Density-matrix bounds for SiN⁻ as the orbital space grows

The bond length is set to 1.59 Å. H(M) is the Coulomb Hamiltonian of 10 electrons in the 5 highest filled orbitals of restricted Hartree–Fock/cc-pVDZ and the first M − 5 of their MP2 natural virtual orbitals, with 6 inner orbitals (4 a₁, 1 b₁, 1 b₂) kept full. This finite model is defined by its integrals in double precision, and its lower bounds say nothing about the continuum.

Orbitals (C2v labels; main atomic weights; outer means beyond the valence shells):
1 (a₁): σ; N 2s 70%, Si 3s 15%
2 (a₁): σ; Si 3s 45%, N 2p 38%
3 (a₁): mixed σ; N 2p 42%, Si 3p 30%
4 (b₁), 5 (b₂): π; N 2p 58%, Si 3p 40%
6 (b₁), 7 (b₂): π*; Si 3p 57%, N 2p 41%
8 (a₁): σ*; Si 3p 42%, N 2p 16%, Si 3s 15%, non-valence 14%
9 (a₁): outer σ
10 (b₁), 11 (b₂): outer Si dπ

E(M) is its lowest singlet eigenvalue, in millihartree (mEh) from the Hartree–Fock determinant Φ, at −343.3040 hartree. How tight are the lower bounds at M = 7, 8, 9 and 11, and does a bound for one space hold in the next?

Energy bounds are rounded outwards (lower ones down, upper ones up), and the tabulated MP2, CCSD and CCSD(T) energies towards E. The gaps and percentages that follow come from the printed numbers.

⟨H⟩ is linear in the one- and two-electron density matrices (the moments), so its minimum under conditions that every state obeys is a lower bound, here certified in interval arithmetic. The minimizing moments are called the optimum. With annihilators a, occupations n = a†a and their total N, ⟨B†B⟩ ≥ 0 for any linear combination B of monomials aa (D), a†a† (Q) or a†a (G). For aaa (T1) or a†aa (T2), the three-electron terms cancel in ⟨B†B + BB†⟩ ≥ 0. The moments are spin-invariant, and obey the sum rules ⟨X(N − 10)⟩ = ⟨XS_z⟩ = 0 for X = 1 or a†a.

The MP2 occupations of orbitals 6 to 11 are 0.094, 0.094, 0.041, 0.016, 0.0084, 0.0084. Full CI gives the trial states Ψ, which are numerically exact.
M | determinants | totally symmetric singlet functions | distinct moments | E ≤
7 | C(7,5)² = 441 | 60 | 209 | −85.677
8 | C(8,5)² = 3,136 | 328 | 352 | −124.571
9 | C(9,5)² = 15,876 | 1,436 | 570 | −145.685
11 | C(11,5)² = 213,444 | 15,548 | 1,111 | −169.0

Lower bounds, each with its gap over the correlation energy −E(M) and its seconds (– was not run):
M | DQ | DQG | DQG+T1 | DQG+T1+T2
7 | −301 (251%, 0.1) | −90.33 (5.4%, 0.2) | −89.33 (4.3%, 0.4) | −86.749 (1.3%, 1.9)
8 | −738 (492%, 0.1) | −134.64 (8.1%, 0.2) | −131.80 (5.8%, 0.5) | −125.672 (0.88%, 3.5)
9 | −1123 (671%, 0.3) | −162.93 (12%, 0.5) | −155.81 (6.9%, 1.0) | −146.906 (0.84%, 9.1)
11 | −1845 (992%, 1.3) | −206.3 (22%, 2.1) | −190.0 (12%, 5.0) | –

At M = 7 (moments are uncertified), the DQG optimum violates T1, for example on orbitals 5 [π] and 6, 7 [π*]. Take B₁ = a₇↑a₆↑a₅↓ and B₂ = a₇↑a₆↓a₅↑ (braces are anticommutators).
rounded mean of | Ψ | DQG
{B₁†, B₁} = n₅↓n₆↑n₇↑ + (1−n₅↓)(1−n₆↑)(1−n₇↑) = 1 − n₅↓ − n₆↑ − n₇↑ + n₅↓n₆↑ + n₅↓n₇↑ + n₆↑n₇↑ | 0.00845 | 0.00927
{B₂†, B₂} = n₅↑n₆↓n₇↑ + (1−n₅↑)(1−n₆↓)(1−n₇↑) | 0.00312 | 0.00548
{B₁†, B₂} = [n₇↑ + (1−n₇↑)]a†₅↓a†₆↑a₆↓a₅↑ = a†₅↓a†₆↑a₆↓a₅↑ | 0.00486 | 0.00756
In the last column the cross term's size exceeds the Cauchy–Schwarz limit √(0.00927×0.00548) = 0.00713. For B = 2B₁ − 3B₂, ⟨B†B + BB†⟩ = 4×0.00927 + 9×0.00548 − 12×0.00756 = −0.00432, against 0.00356 in Ψ. Alone, this 2×2 block gains next to nothing.

At M = 7, the DQG optimum violates T2, for example on orbitals 4, 5 [π] and 6 [π*]. Take B₁ = a†₅↓a₅↑a₄↑ and B₂ = a†₆↓a₆↑a₄↑.
rounded mean of | Ψ | DQG
{B₁†, B₁} = n₄↑n₅↑(1−n₅↓) + (1−n₄↑)(1−n₅↑)n₅↓ = n₅↓ + n₄↑n₅↑ − n₄↑n₅↓ − n₅↑n₅↓ | 0.0082 | 0.0069
{B₂†, B₂} = n₄↑n₆↑(1−n₆↓) + (1−n₄↑)(1−n₆↑)n₆↓ | 0.0029 | 0.0030
{B₁†, B₂} = [n₄↑ + (1−n₄↑)]a†₅↑a†₆↓a₆↑a₅↓ = a†₅↑a†₆↓a₆↑a₅↓ | 0.0049 | 0.0076
For B = B₁ − B₂, the last column gives ⟨B†B + BB†⟩ = 0.0069 + 0.0030 − 2×0.0076 = −0.0053, against 0.0013 in Ψ. Alone, this 2×2 block gives E ≥ −90.26, closing 1.5% of the gap.

At M = 8, the DQG optimum violates T1, for example on orbitals 1, 2 [σ], 3 [mixed σ] and 8 [σ*]. Take B₁ = a₈↑a₂↓a₂↑, B₂ = a₈↑a₂↓a₁↑ and B₃ = a₈↑a₃↑a₂↓.
rounded mean of | Ψ | DQG
{B₁†, B₁} = n₂↑n₂↓n₈↑ + (1−n₂↑)(1−n₂↓)(1−n₈↑) = 1 − n₂↑ − n₂↓ − n₈↑ + n₂↑n₂↓ + n₂↑n₈↑ + n₂↓n₈↑ | 0.0160 | 0.0154
{B₂†, B₂} = n₁↑n₂↓n₈↑ + (1−n₁↑)(1−n₂↓)(1−n₈↑) | 0.0123 | 0.0111
{B₃†, B₃} = n₂↓n₃↑n₈↑ + (1−n₂↓)(1−n₃↑)(1−n₈↑) | 0.0058 | 0.0016
{B₁†, B₂} = [n₂↓n₈↑ − (1−n₂↓)(1−n₈↑)]a†₂↑a₁↑ = −(1 − n₂↓ − n₈↑)a†₂↑a₁↑ | 0.0028 | 0.0023
{B₁†, B₃} = −[n₂↓n₈↑ − (1−n₂↓)(1−n₈↑)]a†₂↑a₃↑ = (1 − n₂↓ − n₈↑)a†₂↑a₃↑ | 0.0042 | 0.0039
{B₂†, B₃} = −[n₂↓n₈↑ − (1−n₂↓)(1−n₈↑)]a†₁↑a₃↑ = (1 − n₂↓ − n₈↑)a†₁↑a₃↑ | −0.0047 | −0.0046
For B = B₁ − B₂ − 2B₃, the last column gives ⟨B†B + BB†⟩ = 0.0154 + 0.0111 + 4×0.0016 − 2×0.0023 − 4×0.0039 − 4×0.0046 = −0.0057, against 0.0103 in Ψ. Alone, this 3×3 block gives E ≥ −134.56, closing 0.8% of the gap.

At M = 8, the DQG optimum violates T2, for example on orbitals 4, 5 [π] and 7 [π*]. Take B₁ = a†₄↓a₇↓a₅↑ and B₂ = a†₄↑a₇↑a₅↑.
rounded mean of | Ψ | DQG
{B₁†, B₁} = (1−n₄↓)n₅↑n₇↓ + n₄↓(1−n₅↑)(1−n₇↓) = n₄↓ − n₄↓n₅↑ − n₄↓n₇↓ + n₅↑n₇↓ | 0.0110 | 0.0061
{B₂†, B₂} = (1−n₄↑)n₅↑n₇↑ + n₄↑(1−n₅↑)(1−n₇↑) | 0.0041 | 0.0052
{B₁†, B₂} = −[n₅↑ + (1−n₅↑)]a†₄↑a†₇↓a₇↑a₄↓ = −a†₄↑a†₇↓a₇↑a₄↓ | −0.0040 | −0.0072
In the last column the cross term's size exceeds the Cauchy–Schwarz limit √(0.0061×0.0052) = 0.0056. For B = B₁ + B₂, ⟨B†B + BB†⟩ = 0.0061 + 0.0052 − 2×0.0072 = −0.0031, against 0.0071 in Ψ. Alone, this 2×2 block gives E ≥ −134.62, closing 0.2% of the gap.

The best bounds enclose the fall in E at each step. The last two columns name the first trial state that lies below the smaller space's lower bound.
step | at least | at most | undercuts DQG | undercuts DQ
7 → 8 | −86.749 − (−124.571) = 37.822 | −85.677 − (−125.672) = 39.995 | M = 8 | none here
8 → 9 | −125.672 − (−145.685) = 20.013 | −124.571 − (−146.906) = 22.335 | M = 9 | none here
9 → 11 | −146.906 − (−169.0) = 22.094 | −145.685 − (−190.0) = 44.315 | M = 11 | none here
So a bound does not carry over: the best one for M = 7, 8 or 9 is provably false in the next space.

Floating-point approximations, and the side of E(M) on which the bounds put them:
M | MP2 | CCSD | CCSD(T)
7 | −75.5 above | −83.6 above | −84.32 above
8 | −127.9 below | −121.2 above | −122.5 above
9 | −155.6 below | −141.9 above | −143.4 above
11 | −173.0 undecided | −163.3 above | −166.8 above
With all 21 virtual orbitals, MP2 gives −281.5.